Cutting a C₂₂H₁₂ hydrocarbon with two pentagons and four hexagons into fragments: lower bounds in the extended Hubbard model

The molecule is C₂₂H₁₂, with the SMILES C1=CC=C2C(=C1)C=C1C=C3C4=C1C2=CC4=CC1=CC=CC=C13. Its 22 carbons, numbered in that order, have one π orbital each, and the 27 bonds are 1–2–3–4–5–6, 7–8–…–22, 1–6, 4–13, 5–7, 8–12, 10–22, 11–15 and 17–22. The Hamiltonian is H = −t Σ hᵢⱼ + U Σ nᵢ↑nᵢ↓ + V Σ (nᵢ − 1)(nⱼ − 1), where hᵢⱼ = Σσ (c†ᵢσ cⱼσ + h.c.) hops along a bond. Here t = 1, U = 8 and V = 1.5 on the bonds, so energies are in units of t.

We bound E₀, the lowest energy of this finite lattice model with 22 π electrons, using interacting pieces of at most six atoms.

Bounds are rounded outwards (lower ones down, upper ones up). Gaps and percentages come from the printed numbers.

From above, the best determinant found, with Sᶻ = 1, gives −7.706 and a matrix-product state of bond dimension 300 gives E₀ ≤ −9.667, with a hopping energy of −17.9. For a lower bound, put xᵢ = nᵢ − 1 and qᵢ = xᵢ²/2. Since Σxᵢ = 0, the on-site terms equal 8Σqᵢ, and any multiple μΣxᵢ can be subtracted. If H is cut into pieces, E₀ is at least the sum of their lowest eigenvalues, each taken over all electron numbers N and spins S (Anderson's bound).

Start with the pentagons and hexagons. Each term is shared equally among those of the six pieces that contain it. Here μ = 0. Like pieces share a row.

piece | how many | N, S | energy ≥
−(h₁₂ + h₁₆ + h₂₃ + h₃₄ + h₅₆) − (1/2)h₄₅ + 8(q₁ + q₂ + q₃ + q₆) + 4(q₄ + q₅) + (3/2)(x₁x₂ + x₁x₆ + x₂x₃ + x₃x₄ + x₅x₆) + (3/4)x₄x₅ | 2 | 6, 0 | −2.603
−(1/2)(h₄₅ + h₈,₁₂ + h₁₂,₁₃) − (h₄,₁₃ + h₅₇ + h₇₈) + 4(q₄ + q₅ + q₈ + q₁₃) + 8q₇ + (8/3)q₁₂ + (3/4)(x₄x₅ + x₈x₁₂ + x₁₂x₁₃) + (3/2)(x₄x₁₃ + x₅x₇ + x₇x₈) | 2 | 6, 0 | −2.745
−(h₈₉ + h₉,₁₀) − (1/2)(h₈,₁₂ + h₁₀,₁₁ + h₁₁,₁₂) + 4(q₈ + q₁₀) + 8q₉ + (8/3)(q₁₁ + q₁₂) + (3/2)(x₈x₉ + x₉x₁₀) + (3/4)(x₈x₁₂ + x₁₀x₁₁ + x₁₁x₁₂) | 2 | 5, 1/2 | −1.755

So E₀ ≥ −2×2.603 − 2×2.745 − 2×1.755 = −14.206. The pieces' ground states disagree: ⟨h₈,₁₂⟩ is 0.38 in {8, 9, 10, 11, 12} but 1.04 in {4, 5, 7, 8, 12, 13} (the symmetry-averaged trial state has 0.66), and ⟨q₁₀⟩ is 0.065 in {8, 9, 10, 11, 12} but 0.130 in {10, 11, 15, 16, 17, 22} (the trial state has 0.066). Moving a little of a term to the piece where it contributes the higher energy raises the sum.

The next table tunes the shares, then adds a free-electron piece that spans the whole graph (its minimum is −Σ|one-electron levels|), and then lets overlapping pieces trade terms Sᵢ·Sⱼ, xᵢxⱼ and longer hops that cancel in the sum. Each entry has its own tuned μ.

pieces | how many | atoms in each | equal | tuned | free piece | trades | gap/hopping energy | seconds
bonds | 27 | 2 | −35.56 | −35.25 | −25.62 | −25.62 | 89% | 3.6
stars (an atom and its neighbours) | 22 | 3–4 | −17.84 | −13.09 | −13.09 | −12.97 | 18% | 4.2
connected triples | 42 | 3 | −20.62 | −16.72 | −16.67 | −16.56 | 39% | 9.7
pentagons and hexagons | 6 | 5–6 | −14.21 | −13.84 | −13.84 | −13.83 | 23% | 6.5
connected sets of four | 76 | 4 | −19.67 | −12.74 | −12.74 | −12.18 | 14% | 110
bonds with all their neighbours | 27 | 4–6 | −16.70 | −11.92 | −11.92 | −11.29 | 9.1% | 64

For the bonds with all their neighbours, the three steps remove 68%, 0% and 9% of the equal shares' gap. The stars end above the pentagons and hexagons, although the latter have up to six atoms.

Here is a whole certificate on the stars, with the shares from the column “tuned” rounded. Here μ = 0. Copies are images under the twofold symmetry of H. A piece's slack is its mean in the symmetry-averaged trial state less its bound.

piece | copies | N, S | energy ≥ | slack
−0.5h₁₂ − 0.6h₂₃ − 0.1q₁ + 7.2q₂ + 1.2q₃ + 0.8x₁x₂ + 0.9x₂x₃ | 2 | 3, 1/2 | −0.591 | 0.117
−0.5h₁₂ − 0.6h₁₆ + 7.3q₁ − 0.1q₂ + 1.4q₆ + 0.7x₁x₂ + 0.8x₁x₆ | 2 | 3, 1/2 | −0.556 | 0.101
−0.4h₁₆ − 0.3h₅₆ + 0.8q₁ − 0.1q₅ + 5.5q₆ + 0.7x₁x₆ + 0.6x₅x₆ | 2 | 2, 0 or 4, 0 | −0.362 | 0.101
−0.4(h₂₃ + h₃₄) + 0.9q₂ + 5.6q₃ − 0.1q₄ + 0.6x₂x₃ + 0.3x₃x₄ | 2 | 3, 1/2 | −0.382 | 0.081
−0.6h₃₄ − 0.5(h₄₅ + h₄,₁₃) + 1.2q₃ + 8.2q₄ + 0.1(q₅ + q₁₃) + 1.2x₃x₄ + 1.1x₄x₅ + 0.9x₄x₁₃ | 2 | 3, 1/2 or 5, 1/2 | −0.755 | 0.215
−0.5h₄₅ − 0.7h₅₆ − 0.8h₅₇ − 0.1q₄ + 7.8q₅ + 1.1q₆ + 1.7q₇ + 0.4x₄x₅ + 0.9x₅x₆ + 0.7x₅x₇ | 2 | 3, 1/2 or 5, 1/2 | −0.995 | 0.260
−0.5h₄,₁₃ − 0.6h₁₂,₁₃ − 0.8h₁₃,₁₄ + 0.1q₁₂ + 7.5q₁₃ + 1.9q₁₄ + 0.6x₄x₁₃ + 0.5x₁₂x₁₃ + 0.7x₁₃x₁₄ | 2 | 4, 1 | −0.958 | 0.249
−0.2(h₅₇ + h₇₈) + 0.2q₅ + 4.6q₇ + 0.1q₈ + 0.8(x₅x₇ + x₇x₈) | 2 | 3, 1/2 | −0.163 | 0.063
−0.8(h₇₈ + h₈₉) − 0.6h₈,₁₂ + 1.7q₇ + 7.7q₈ + 1.6q₉ − 0.1q₁₂ + 0.7(x₇x₈ + x₈x₉) + 0.3x₈x₁₂ | 2 | 4, 1 | −1.108 | 0.268
−0.2(h₈₉ + h₉,₁₀) + 0.1q₈ + 4.5q₉ + 0.2q₁₀ + 0.8(x₈x₉ + x₉x₁₀) | 2 | 3, 1/2 | −0.167 | 0.074
−0.4(h₈,₁₂ + h₁₂,₁₃) − 0.5h₁₁,₁₂ + 0.1q₈ + 0.5q₁₁ + 7.5q₁₂ + 0.2q₁₃ + 1.2x₈x₁₂ + 0.75x₁₁x₁₂ + x₁₂x₁₃ | 2 | 2, 0 or 6, 0 | −0.599 | 0.272

So E₀ ≥ −2×0.591 − 2×0.556 − 2×0.362 − 2×0.382 − 2×0.755 − 2×0.995 − 2×0.958 − 2×0.163 − 2×1.108 − 2×0.167 − 2×0.599 = −13.272. The slacks of all copies add up to 3.602, which is this certificate's gap up to rounding, and 15% of that lies in the piece on {8, 11, 12, 13} and its image. The best entry in the table of all the cuts gives −11.29 ≤ E₀ ≤ −9.667.